Ground-state bootstrap of coupled anharmonic modes

On the whole of ℝ³, with ħ = 1, H = ½(p_x² + p_y² + p_z²) + V and
  V = 2x² + 0.1x⁴ + 0.5y² + 0.1y⁴ + 2z² + 0.25z⁴ + 0.25x²z² − 0.1y²z − yz².
Bound the ground energy E₀ on both sides.

Bounds, including derived ones, are rounded outwards (lower ones down, upper ones up). Widths, growth factors and percentages come from the printed numbers, and keep two significant digits.

The ground state is invariant under x → −x. The partial derivatives of V are
  V_x = 0.4x³ + 0.5xz² + 4x
  V_y = 0.4y³ − 0.2yz − z² + y
  V_z = 0.5x²z + z³ − 0.1y² − 2yz + 4z
Stationarity, ⟨[H, O]⟩ = 0, gives
  O = xp_x: ⟨p_x²⟩ = 0.4⟨x⁴⟩ + 0.5⟨x²z²⟩ + 4⟨x²⟩
  O = yp_y: ⟨p_y²⟩ = 0.4⟨y⁴⟩ − 0.2⟨y²z⟩ − ⟨yz²⟩ + ⟨y²⟩
  O = zp_z: ⟨p_z²⟩ = 0.5⟨x²z²⟩ + ⟨z⁴⟩ − 0.1⟨y²z⟩ − 2⟨yz²⟩ + 4⟨z²⟩
  O = p_y: 0.4⟨y³⟩ − 0.2⟨yz⟩ − ⟨z²⟩ + ⟨y⟩ = 0
  O = p_z: 0.5⟨x²z⟩ + ⟨z³⟩ − 0.1⟨y²⟩ − 2⟨yz⟩ + 4⟨z⟩ = 0
So E₀ = ⟨ε⟩, with ε = 0.3x⁴ + 0.75x²z² + 0.3y⁴ + 0.75z⁴ − 0.25y²z − 2.5yz² + 4x² + y² + 4z².

Every state has ⟨O†O⟩ ≥ 0, and the ground state also has ⟨O†[H, O]⟩ ≥ 0, as O cannot lower its energy. For O = ∂_x + W, with a polynomial W, these are ⟨P⟩ ≥ 0 and ⟨N⟩ ≥ 0, where
  P = xV_x + W² − W_x, N = ½V_xx − 2WV_x + 0.5|∇W|², and likewise in the other variables.

From below:
  O = ∂_x + 2x + 0.11xy: P₁ = 0.4x⁴ + 0.0121x²y² + 0.5x²z² + 0.44x²y + 8x² − 0.11y − 2
  O = ∂_y + 0.01 + 1.1y − 0.21x² + 0.06y² − 0.64z²: P₂ = 0.0441x⁴ − 0.0252x²y² + 0.2688x²z² + 0.4036y⁴ − 0.0768y²z² + 0.4096z⁴ − 0.462x²y + 0.132y³ − 0.2y²z − 2.408yz² − 0.0042x² + 2.2112y² − 0.0128z² − 0.098y − 1.0999
  O = ∂_z + 2z − 0.05y² − 0.15yz: P₃ = 0.5x²z² + 0.0025y⁴ + 0.015y³z + 0.0225y²z² + z⁴ − 0.3y²z − 2.6yz² + 8z² + 0.15y − 2
  ε − 0.51P₁ − 0.49P₂ − 0.51P₃ = 0.074391x⁴ + 0.006177x²y² + 0.108288x²z² + 0.100961y⁴ − 0.00765y³z + 0.026157y²z² + 0.039296z⁴ + 0.00198x²y − 0.06468y³ + 0.001y²z + 0.00592yz² − 0.077942x² − 0.083488y² − 0.073728z² + 0.02762y + 2.578951
This equals 2.524 + 0.02x²z² + vᵀGv, where the positive pivots of G's Gaussian elimination show that it is a sum of squares:
  v = (z², yz, y², x², y, 1), G = [0.039296, 0, 0.01, 0.044144, 0.00296, −0.036864; 0, 0.006157, −0.003825, 0, 0.0005, 0; 0.01, −0.003825, 0.100961, 0.0030885, −0.03234, −0.05; 0.044144, 0, 0.0030885, 0.074391, 0.00099, −0.038971; 0.00296, 0.0005, −0.03234, 0.00099, 0.016512, 0.01381; −0.036864, 0, −0.05, −0.038971, 0.01381, 0.054951], pivots ≈ 0.039, 0.0062, 0.096, 0.024, 0.0040, 0.0016
Hence E₀ ≥ 2.524.

From above:
  O = ∂_x + 2.1x: N₄ = −1.68x⁴ − 2.1x²z² − 16.2x² + 0.25z² + 4.205
  O = ∂_y + 1.4y: N₅ = −1.12y⁴ + 0.56y²z + 2.8yz² − 2.2y² − 0.1z + 1.48
  O = ∂_z + 2.3z: N₆ = −2.3x²z² − 4.6z⁴ + 0.46y²z + 9.2yz² + 0.25x² − 16.9z² − y + 4.645
  −ε − 0.25N₄ − 0.43N₅ − 0.26N₆ − 0.13V_y + 0.04V_z = 0.12x⁴ + 0.373x²z² + 0.1816y⁴ + 0.446z⁴ + 0.02x²z − 0.052y³ − 0.1104y²z − 1.096yz² + 0.04z³ − 0.015x² − 0.058y² − 0.054yz + 0.4615z² + 0.13y + 0.203z − 2.89535
This equals −2.99 + 0.34x²z² + vᵀGv:
  v = (z², yz, y², x², z, y, 1), G = [0.446, 0, −0.162, 0.0165, 0.02, −0.144, −0.032; 0, 0.324, 0, 0, −0.404, −0.0056, −0.0558; −0.162, 0, 0.1816, 0, −0.0496, −0.026, −0.0797; 0.0165, 0, 0, 0.12, 0.01, 0, −0.0075; 0.02, −0.404, −0.0496, 0.01, 0.5255, 0.0288, 0.1015; −0.144, −0.0056, −0.026, 0, 0.0288, 0.1014, 0.065; −0.032, −0.0558, −0.0797, −0.0075, 0.1015, 0.065, 0.09465], pivots ≈ 0.45, 0.32, 0.12, 0.12, 0.0052, 0.0041, 0.0089
Hence E₀ ≤ 2.99.

Give weight 1 to x, y and z and weight 2 to each momentum. Both conditions, for all O up to a total weight, and stationarity, for products of two such O, form a semidefinite program in the moments. Its least and greatest ⟨H⟩ bound E₀, and its duals are checked exactly. The width between the bounds is relative to the zero-point energy, E₀ − min V ≈ 2.61.

constraints | free moments | lower | upper | width | seconds
⟨V⟩ with position moments only | 21 | −0.0001 | none | — | 0.02
weight 2, without ⟨O†[H, O]⟩ ≥ 0 | 18 | 2.537 | none | — | 0.03
weight 2 (13 operators) | 28 | 2.537 | 2.80 | 0.10 | 0.04
weight 3 (32 operators) | 78 | 2.60608 | 2.6097 | 0.0014 | 0.3
weight 4 (71 operators) | 149 | 2.60651058 | 2.606526 | 5.9×10⁻⁶ | 4
weight 5 (140 operators) | 297 | 2.60651143 | 2.60651144 | 3.8×10⁻⁹ | 77

Trial states give E₀ ≤ 2.6152 (Hartree product) and E₀ ≤ 2.60651144 (24 oscillator states a variable). The bootstrap's upper bound passes the first at weight 3.

With constraints left out at weight 3, each bound's distance from the opposite end of the best interval, [2.60651143, 2.60651144], grows by the factor in brackets:

restriction | lower | upper
momenta appear in no product | 2.6042 (×5.4) | 2.75 (×45)
no O above weight 2 mixes three variables | 2.60608 (×1.0) | 2.6097 (×1.0)
⟨O†O⟩ only without momenta | 1.59 (×2400) | 2.680 (×23)
⟨O†[H, O]⟩ ≥ 0 only to weight 2, stationarity kept | 2.537 (×160) | 2.80 (×61)
⟨O†O⟩ only to weight 2 | 2.537 (×160) | 2.76 (×48)

The same constraints bound other means. The further columns are uncertified.

mean of | certified at weight 3 | a loose optimum at weight 2, without ⟨O†[H, O]⟩ ≥ 0 | Hartree product state
y | [0.1623, 0.1653] | 0.16 | 0.16
z | [0.01135, 0.01204] | 0.013 | 0.0097
x² | [0.23819, 0.23837] | 0.24 | 0.24
y² | [0.4398, 0.4449] | 0.49 | 0.44
z² | [0.2409, 0.2421] | 0.25 | 0.24
x²z² | [0.0564, 0.0579] | 0.047 | 0.056
yz | [0.0057, 0.0071] | 0.0062 | 0.0016
x⁴ | [0.1686, 0.1710] | 0.070 | 0.17
p_x² | [1.04916, 1.04962] | 1.03 | 1.05

The covariance of x² and z² is in [−0.0014, 0.0006], which leaves its sign open. The variance of x is at least 0.238, so the dipole sum rule makes its polarizability at least 4 × 0.238² ≥ 0.226. A Gaussian with variances 0.24, 0.41 and 0.24, centred at (0, 0.16, 0.01), gives E₀ ≤ 2.6175, above the best upper bound by 0.42% of the zero-point energy.